A particle in a wavy disc with the harmonics 1 and 5

A hard wall follows (ρ cos t, ρ sin t), with ρ = 1 + 0.15 cos t + 0.05 cos 5t. Bound the lowest eigenvalue λ of the continuum −∇² inside.

Bounds, including those on the sums u and v, are rounded outwards (lower ones down, upper ones up). Percentages come from the printed bounds.

The area is 1.0125π, so Faber–Krahn gives λ ≥ 5.711. In polar coordinates, these two sums solve −∇²ψ = k²ψ exactly, for k = 2.36 and 2.45:

u = J₀(2.36r) + 0.34 J₁(2.36r) cos θ + 0.03 J₂(2.36r) cos 2θ + 0.03 J₃(2.36r) cos 3θ − 0.05 J₄(2.36r) cos 4θ + 3.4 J₅(2.36r) cos 5θ
v = J₀(2.45r) + 0.4 J₁(2.45r) cos θ + 0.02 J₂(2.45r) cos 2θ − 0.26 J₄(2.45r) cos 4θ + 2.9 J₅(2.45r) cos 5θ

Along the part of the wall that symmetry doesn't repeat, with each term rounded to four decimals and left out if that gives zero:

t | r | u on the wall | v on the wall
0° | 1.200 | −0.1980 + 0.1357 + 0.0144 + 0.0084 − 0.0055 + 0.1145 = 0.0695 | −0.2390 + 0.1444 + 0.0097 − 0.0323 + 0.1146 = −0.0026
15° | 1.158 | −0.1566 + 0.1417 + 0.0123 + 0.0055 − 0.0025 + 0.0254 = 0.0258 | −0.1998 + 0.1535 + 0.0083 − 0.0144 + 0.0255 = −0.0269
30° | 1.087 | −0.0799 + 0.1415 + 0.0068 + 0.0020 − 0.0643 = 0.0061 | −0.1255 + 0.1569 + 0.0047 + 0.0118 − 0.0647 = −0.0168
45° | 1.071 | −0.0617 + 0.1179 − 0.0047 + 0.0038 − 0.0492 = 0.0061 | −0.1077 + 0.1313 + 0.0225 − 0.0495 = −0.0034
60° | 1.100 | −0.0949 + 0.0802 − 0.0069 − 0.0070 + 0.0021 + 0.0392 = 0.0127 | −0.1402 + 0.0886 − 0.0047 + 0.0123 + 0.0394 = −0.0046
75° | 1.087 | −0.0804 + 0.0423 − 0.0118 − 0.0049 − 0.0020 + 0.0719 = 0.0151 | −0.1261 + 0.0469 − 0.0081 − 0.0118 + 0.0723 = −0.0268
90° | 1.000 | 0.0235 − 0.0127 − 0.0030 = 0.0078 | −0.0232 − 0.0088 − 0.0179 = −0.0499
105° | 0.913 | 0.1359 − 0.0495 − 0.0100 + 0.0033 − 0.0011 − 0.0326 = 0.0460 | 0.0901 − 0.0570 − 0.0070 − 0.0066 − 0.0330 = −0.0135
120° | 0.900 | 0.1530 − 0.0962 − 0.0057 + 0.0045 + 0.0011 − 0.0158 = 0.0409 | 0.1076 − 0.1110 − 0.0040 + 0.0062 − 0.0160 = −0.0172
135° | 0.929 | 0.1142 − 0.1339 + 0.0034 + 0.0024 + 0.0259 = 0.0120 | 0.0681 − 0.1538 + 0.0140 + 0.0262 = −0.0455
150° | 0.913 | 0.1352 − 0.1655 + 0.0058 + 0.0011 + 0.0293 = 0.0059 | 0.0894 − 0.1906 + 0.0040 + 0.0066 + 0.0297 = −0.0609
165° | 0.842 | 0.2311 − 0.1897 + 0.0091 − 0.0027 − 0.0008 − 0.0060 = 0.0410 | 0.1875 − 0.2209 + 0.0064 − 0.0049 − 0.0061 = −0.0380
180° | 0.800 | 0.2888 − 0.1977 + 0.0098 − 0.0033 − 0.0014 − 0.0183 = 0.0779 | 0.2470 − 0.2316 + 0.0069 − 0.0082 − 0.0186 = −0.0045

A fine grid with a bound on the second derivative proves u ≥ 0.0040 and v ≤ −0.0025 on the whole wall. As v(0) = 1, a nodal domain of v lies inside, so λ ≤ 2.45² = 6.0025. If u were negative somewhere inside, that nodal domain would have the level 2.36², and so by Faber–Krahn an area of at least 1.038π. The area 1.0125π is too small. So u is positive, and by Barta λ ≥ 2.36² = 5.5696, which falls short of the first bound. Linear programs for the coefficients, which must leave a margin for the gaps in the grid, give:

highest order | lower | upper | gap/upper | time
0 | 4.01 | 9.04 | 56% | 0.2 s
1 | 5.15 | 6.36 | 19% | 0.3 s
2 | 5.19 | 6.33 | 18% | 0.3 s
4 | 5.24 | 6.26 | 16% | 0.4 s
7 | 5.71 | 5.87 | 2.7% | 0.5 s
11 | 5.763 | 5.815 | 0.89% | 0.9 s
17 | 5.780 | 5.797 | 0.29% | 1.2 s

The best lower bound, 5.780, beats Faber–Krahn by 1.2%.